The best shape of cluster for the Hubbard model on the Shastry–Sutherland lattice at n = 11/8

Spin-½ electrons move on an infinite two-dimensional lattice with sites A, B, C and D in each cell. Each cell's bonds, with the far end's cell offset in brackets, are of two types:
  α (sides): A–B, A–C, B–D, C–D, B–A(1,0), D–C(1,0), C–A(0,1), D–B(0,1), with t = 1
  β (dimers): A–D, B–C(1,−1), with t = 1.5
Each site has five bonds.

  H = −Σ_bonds t T_ij + Σ_sites U d_i,

with T_ij = Σ_σ (c†_iσ c_jσ + h.c.), n_i = n_i↑ + n_i↓ and d_i = n_i↑ n_i↓. Here U = 2. There are n = 11/8 electrons per site, or 11/2 per cell, and e is the ground-state energy per site.

Which of these clusters of six sites gives the highest lower bound on e? Sites are named by position, so B10 is site B of cell (1,0).
  (a) B01 C01 D01 C10 D10 C11
  (b) A00 B00 B01 A10 C10 A11
  (c) A00 D00 A01 B01 D01 A11
  (d) A01 B01 D01 C10 C11 D11
  (e) B00 D00 A01 B01 A10 C10
  (f) A00 B00 C00 D00 A01 B01
  (g) A00 B00 D00 A10 C10 D10
  (h) A00 B00 D00 B01 A10 C10
  (i) A00 B00 C00 D00 B01 C10

Bounds are rounded outwards (lower ones down, upper ones up). Gaps come from the printed numbers.

Averaging a ground state over the lattice's symmetries keeps its energy and gives equivalent terms equal means. All sites are equivalent. So if a cluster operator h has the same total coefficient, for each type of term, as one cell of H − μ Σ n_i, then 4e − 5.5μ = ⟨h⟩, which is at least the lowest level λ of h over all sectors of particle number and Sᶻ. Each bound has its own best μ, and a cluster's means refer to a mixture of the lowest states of h with the right density. A cell has eight α bonds and two β bonds, so with the sites numbered as listed, equal weights are:
cluster | bonds | shape | weight of a bond (α, β) | of a site
(a) | α 13 23 36 45, β 14 | tree | 2, 2 | 2/3
(b) | α 12 24 36 45 56, β 35 | triangle, three dangling sites | 8/5, 2 | 2/3
(c) | α 24 34 45 46, β 12 35 | triangle, three dangling sites | 2, 1 | 2/3
(d) | α 12 23 35 56, β 13 24 | triangle, three dangling sites | 2, 1 | 2/3
(e) | α 12 15 24 26 34 56, β 46 | triangle, 4-ring, one dangling site | 4/3, 2 | 2/3
(f) | α 12 13 24 34 35 46 56, β 14 | two triangles, 4-ring | 8/7, 2 | 2/3
(g) | α 12 23 24 35 45 56, β 13 46 | two triangles, 4-ring | 4/3, 1 | 2/3
(h) | α 12 23 25 34 36 56, β 13 46 | two triangles, 4-ring | 4/3, 1 | 2/3
(i) | α 12 13 24 34 45 46, β 14 56 | three triangles | 4/3, 1 | 2/3

Upper bounds come from trial states. Uncorrelated sites, filled at random so as to minimize just the on-site terms, have energy 0.75. A Hartree–Fock state with no appreciable local spins and about equal densities on all sites gives e ≤ −0.5984. Separate strips holding 13/15 of the bonds, in matrix-product states of bond dimension 50, give e ≤ −0.4623. A gap is the distance from a lower bound to −0.5984, relative to the energy 0.75 + 0.5984 = 1.3484 gained over the uncorrelated sites.

Each bound is at its best μ. N lists the particle numbers in one optimal mixture, with uncertified probabilities.
cluster | equal weights | optimized weights | gap | N | seconds
(a) | −2.3070 | −1.9535 | 100% | 8 (0.75), 9 (0.25) | 0.7
(b) | −1.7085 | −0.9820 | 28% | 6 (0.016), 8 (0.686), 9 (0.294), others (0.004) | 2
(c) | −1.6021 | −0.9573 | 27% | 7 (0.019), 8 (0.803), 9 (0.069), 10 (0.105), others (0.004) | 1
(d) | −1.7826 | −0.9804 | 28% | 7 (0.018), 8 (0.715), 9 (0.267) | 1
(e) | −1.8141 | −0.9664 | 27% | 8 (0.75), 9 (0.25) | 1
(f) | −1.5114 | −0.8818 | 21% | 8 (0.75), 9 (0.25) | 0.9
(g) | −1.2902 | −0.9623 | 27% | 8 (0.75), 9 (0.25) | 0.5
(h) | −1.2472 | −0.9068 | 23% | 8 (0.75), 9 (0.25) | 1
(i) | −1.0344 | −0.8779 | 21% | 8 (0.750), 9 (0.247), others (0.003) | 0.4

Cluster (i) is best either way. Reweighting helps (e) most, by 0.8477.

The weights of (a), at μ = 4.01, round to
  h = −3.94 T_13 − 3.98(T_23 + T_36)/2 − 0.08 T_45 − 3 T_14 + 2.91 d_1 + 0.54(d_2 + d_6)/2 + 4.13 d_3 + 0.48 d_4 − 0.06 d_5 − 6.35 n_1 − 0.44(n_2 + n_6)/2 − 6.8 n_3 − 2.44 n_4 − 0.01 n_5.
With 0, 1, 2, … electrons the lowest levels are about 0.00, −11.37, −21.46, −25.67, −29.42, −29.61, −29.79, −29.842, −29.869, −29.873, −29.77, −27.21, −24.08. The proved minimum gives e ≥ [−29.8731 + 4.01 × 5.5]/4 ≥ −1.9546. A separate certificate, not shown, has less rounded coefficients, and its own minimum over all particle numbers gives −1.9535.

The weights of (f), at μ = 4.09, round to
  h = −1.76 T_12 − 1.99 T_13 − 1.83 T_24 − 2.05 T_34 − 0.2 T_35 − 0.11 T_46 − 0.06 T_56 − 3 T_14 + 0.73 d_1 + 2.52 d_2 + 3.26 d_3 + 1.11 d_4 + 0.23 d_5 + 0.15 d_6 − 3.59 n_1 − 3.79 n_2 − 4.72 n_3 − 3.93 n_4 − 0.17 n_5 − 0.16 n_6.
The levels are about 0.00, −9.57, −18.78, −22.60, −25.14, −25.57, −25.83, −25.998, −26.023, −26.022, −25.92, −25.57, −24.72. The proved minimum gives e ≥ [−26.0235 + 4.09 × 5.5]/4 ≥ −0.8822. A separate certificate with less rounded coefficients gives −0.8818.

For (i), at μ = 4.13, h is the sum over rows of the coefficient times the average of the operators.
operators | equal share | mean at equal shares (uncertified) | optimized coefficient, rounded
T_ij on α bonds, total −8:
  T_12, T_13 | 1/3 | 0.65 | −2.71
  T_24, T_34 | 1/3 | 1.00 | −3.11
  T_45, T_46 | 1/3 | 0.75 | −2.18
T_ij on β bonds, total −3:
  T_14 | 1/2 | 0.34 | −2.27
  T_56 | 1/2 | 0.47 | −0.73
d_i, total 8:
  d_1 | 1/6 | 0.35 | −0.11
  d_2, d_3 | 1/3 | 0.53 | 3.92
  d_4 | 1/6 | 0.21 | 4.19
  d_5, d_6 | 1/3 | 0.50 | 0
n_i, total −16.52:
  n_1 | 1/6 | 1.34 | −1.99
  n_2, n_3 | 1/3 | 1.48 | −6.36
  n_4 | 1/6 | 0.98 | −6.71
  n_5, n_6 | 1/3 | 1.48 | −1.46
The levels are about 0.00, −9.17, −16.94, −19.92, −22.29, −24.39, −26.219, −26.226, −26.233, −26.233, −26.233, −25.91, −25.04. The proved minimum gives e ≥ [−26.2327 + 4.13 × 5.5]/4 ≥ −0.8795. A separate certificate with less rounded coefficients gives −0.8779. Equal weights let ⟨n_5⟩ exceed ⟨n_4⟩ by 0.50, and the optimum brings both to about 1.38.

The gap 0.2795 of (i) splits among the terms of H by the difference of their uncertified means:
term | coefficient per site | mean in the bound | in the best trial state | part of the gap
T_ij on α bonds | −2 | 0.75650 | 0.57139 | 0.370
T_ij on β bonds | −0.75 | 0.29004 | 0.53467 | −0.183
d_i | 2 | 0.42636 | 0.47266 | 0.093

Two shapes can share H, each adding its own λ. Pairing (i) with (f) gives −0.8775, and pairing it with (a), (b), (c), (d), (e), (g) or (h) gains nothing at this precision.

Result: −0.8775 ≤ e ≤ −0.5984, a gap of 21%. The lower bound comes from pairing (i) with (f), by a separate certificate that is not shown.

With U tripled, the optimized bounds become (a) −0.2005, (b) 0.5500, (c) 0.5838, (d) 0.5550, (e) 0.5787, (f) 0.7321, (g) 0.5941, (h) 0.6860 and (i) 0.7559, so the lead is unchanged.